Three lower bounds compared for a quadratic-plus-quartic potential on the line

(a) A particle on the line has H = −d²/dx² + V with V = x⁴/2 + 2x² (ħ²/2m = 1). E₀ is its lowest energy. Bound E₀ by a solvable potential, by a factorization and by Temple's inequality.
(b) As in (a), with V = x⁴ + 2x².

Bounds are rounded outwards (lower ones down, upper ones up), and energy variances are rounded up. Gaps, percentages and ratios of misses come from the rounded numbers as printed.

(a) The ground state has no node, so work among even states. By symmetry all formulas are written for x > 0.

The harmonic potential V₀ = 9x²/4 has levels eₙ = (3/2)(4n + 1). Since
  V − V₀ + 1/32 = x⁴/2 − x²/4 + 1/32 = (1/2)(x² − 1/4)² ≥ 0
min–max gives E₀ ≥ 3/2 − 1/32 = 47/32.

For real W(x), integrating ‖ψ′ + Wψ‖² by parts gives H = A†A + U, with A = d/dx + W and U = V + W′ − W² (W(0) = 0 leaves no boundary term). As A†A ≥ 0, E₀ ≥ inf U, and a number lies under U if the difference can be written with no negative term. With W = bx² + ax, U = (1/2 − b²)x⁴ − 2abx³ + (2 − a²)x² + 2bx + a, and inf U is largest near a = 1.52 and b = 0.121. For W = x²/8 + 38x/25,
  W′ = x/4 + 38/25 and W² = x⁴/64 + 19x³/50 + 1444x²/625
  U = 31x⁴/64 − 19x³/50 − 194x²/625 + x/4 + 38/25
  U − 38/25 = 31x⁴/64 − 19x³/50 − 194x²/625 + x/4 = x(x − 4/5)²(31x/64 + 25/64) + 7x³/1600 + 23x²/5000 ≥ 0
so E₀ ≥ 38/25 = 1.52.

Let E₁ be the next level in this sector. The harmonic potential V₀ = 4x² has levels eₙ = 2(4n + 1). Since
  V − V₀ + 2 = x⁴/2 − 2x² + 2 = (1/2)(x² − 2)² ≥ 0
min–max gives E₁ ≥ 10 − 2 = 8. If E₁ ≥ ρ, then (H − E₀)(H − ρ) ≥ 0, so a state of mean energy η < ρ and variance σ² gives Temple's bounds η − σ²/(ρ − η) ≤ E₀ ≤ η.

For ψ = φ = e^(−7x²/8), (H − 7/4)ψ = (x⁴/2 − 17x²/16)φ. Averaging over the normalized φ², ⟨xⁿ⁺²⟩/⟨xⁿ⟩ = 2(n + 1)/7, so ⟨x²⟩ = 2/7, ⟨x⁴⟩ = 12/49, ⟨x⁶⟩ = 120/343 and ⟨x⁸⟩ = 240/343. Then
  (ψ, (H − 7/4)ψ) = ⟨x⁴/2 − 17x²/16⟩ = 6/49 − 17/56 = −71/392
  ‖(H − 7/4)ψ‖² = ⟨x⁸/4 − 17x⁶/16 + 289x⁴/256⟩ = 60/343 − 255/686 + 867/3136 = 1749/21952
so η = 7/4 − 71/392 = 615/392 and σ² = 1749/21952 − (71/392)² < 0.0469. Thus E₀ ≥ 615/392 − 0.0469/(8 − 615/392) > 1.5615.

So 1.5615 ≤ E₀ ≤ 1.5689, a gap of 0.47% of the zero-point energy. Numerically (uncertified) E₀ ≈ 1.56517. On the same scale the lower bounds 1.4687, 1.5200 and 1.5615 miss it by 6.2%, 2.9% and 0.23%, and the upper by 0.24%. Here Temple's inequality comes 0.04517/0.00367 ≈ 12 times closer than the factorization.

(b) The harmonic potential V₀ = 25x²/9 has levels eₙ = (5/3)(4n + 1). Since
  V − V₀ + 1/6 = x⁴ − 7x²/9 + 1/6 = (x² − 7/18)² + 5/324 ≥ 0
min–max gives E₀ ≥ 5/3 − 1/6 = 3/2.

With W = bx² + ax, U = (1 − b²)x⁴ − 2abx³ + (2 − a²)x² + 2bx + a, and inf U is largest near a = 1.61 and b = 0.213. For W = x²/5 + 8x/5,
  W′ = 2x/5 + 8/5 and W² = x⁴/25 + 16x³/25 + 64x²/25
  U = 24x⁴/25 − 16x³/25 − 14x²/25 + 2x/5 + 8/5
  U − 8/5 = 24x⁴/25 − 16x³/25 − 14x²/25 + 2x/5 = x(x − 2/3)²(24x/25 + 71/150) + (1/6)x(x − 16/15)² ≥ 0
so E₀ ≥ 8/5 = 1.6.

The harmonic potential V₀ = 4x² has levels eₙ = 2(4n + 1). Since
  V − V₀ + 1 = x⁴ − 2x² + 1 = (x² − 1)² ≥ 0
min–max gives E₁ ≥ 10 − 1 = 9.

For ψ = φ = e^(−x²), (H − 2)ψ = (x⁴ − 2x²)φ. Averaging over the normalized φ², ⟨xⁿ⁺²⟩/⟨xⁿ⟩ = (n + 1)/4, so ⟨x²⟩ = 1/4, ⟨x⁴⟩ = 3/16, ⟨x⁶⟩ = 15/64 and ⟨x⁸⟩ = 105/256. Then
  (ψ, (H − 2)ψ) = ⟨x⁴ − 2x²⟩ = 3/16 − 1/2 = −5/16
  ‖(H − 2)ψ‖² = ⟨x⁸ − 4x⁶ + 4x⁴⟩ = 105/256 − 15/16 + 3/4 = 57/256
so η = 2 − 5/16 = 27/16 and σ² = 57/256 − (5/16)² = 1/8. Thus E₀ ≥ 27/16 − (1/8)/(9 − 27/16) = 3127/1872 > 1.6704.

So 1.6704 ≤ E₀ ≤ 1.6875, a gap of 1.0% of the zero-point energy. Numerically (uncertified) E₀ ≈ 1.67783. On the same scale the lower bounds 1.5000, 1.6000 and 1.6704 miss it by 11%, 4.6% and 0.44%, and the upper by 0.58%. Here Temple's inequality comes 0.07783/0.00743 ≈ 10 times closer than the factorization.